Bazley's bounds for two anyons with statistics parameter 3/4 in a trap, with inverse-quartic repulsion

Two anyons in a plane gain the phase exp(iπα), α = 3/4, on exchange, and their wavefunction vanishes at contact. They have H = ½(p₁² + p₂² + r₁² + r₂²) + V in oscillator units, with V = 10/r⁴ at distance r. E is the lowest level with relative angular momentum α and an unexcited centre of mass.

Bounds are rounded outwards (lower ones down, upper ones up). Gaps come from the printed numbers.

Write the state as f(r) times the free r^(3/4) exp(−r²/4). On f, H = 11/4 + K + V, and means ⟨…⟩ have the weight r^(5/2) exp(−r²/2). Here Krᵏ = k rᵏ − k(k + 3/2) rᵏ⁻², so Kr² = −7 + 2r². ⟨Krᵏ⟩ = 0 gives ⟨r²⟩ = 7/2, ⟨r⁴⟩ = 77/4, ⟨r⁶⟩ = 1155/8 and ⟨r⁸⟩ = 21945/16.

K has eigenfunctions f₀ = 1 and f₁ = 1 − (2/7)r², at 0 and 2, and ⟨f₁²⟩ = ⟨1 − (4/7)r² + (4/49)r⁴⟩ = 1 − 2 + 11/7 = 4/7. If P projects on the first n, Schwarz's inequality gives Bazley's V ≥ P(PV⁻¹P)⁻¹P. K plus this smaller operator is an n × n matrix with all other levels untouched, so its levels are lower bounds. V⁻¹ = r⁴/10 needs
⟨f₀|r⁴|f₀⟩ = ⟨r⁴⟩ = 77/4
⟨f₀|r⁴|f₁⟩ = ⟨r⁴ − (2/7)r⁶⟩ = 77/4 − 165/4 = −22
⟨f₁|r⁴|f₁⟩ = ⟨r⁴ − (4/7)r⁶ + (4/49)r⁸⟩ = 77/4 − 165/2 + 3135/28 = 341/7.
Normalized, V⁻¹ ≈ [[1.925, −2.910], [−2.910, 8.525]], which is inverted before rounding.
n = 1 gives the level 10/(77/4) ≈ 0.519 < 2, so E − 11/4 ≥ 0.519.
For n = 2, inverting and adding K gives [[1.074, 0.367], [0.367, 2.242]], with lowest eigenvalue 1.658 − √(0.584² + 0.367²) ≈ 0.968 < 4, so E − 11/4 ≥ 0.968.

Against the weight's r^(5/2), ⟨r⁻⁴⟩ diverges, so first-order theory gives no upper bound. Here are the bounds on E − 11/4, with gaps relative to V's shift of this level, about 1.20.
n | lower | below the final upper bound
1 | 0.519 | 57%
2 | 0.968 | 20%
4 | 1.182 | 1.7%
8 | 1.1986 | 0.30%
16 | 1.2002 | 0.17%
32 | 1.20207 | 0.013%
The last step divides the gap by 0.17/0.013 ≈ 13. Inner projections and Rayleigh–Ritz on 24 powers of r, odd ones included and the trial ones starting at r (0.22 s), give 1.20223036 ≤ E − 11/4 ≤ 1.20223098. Altogether 3.95223036 ≤ E ≤ 3.95223098.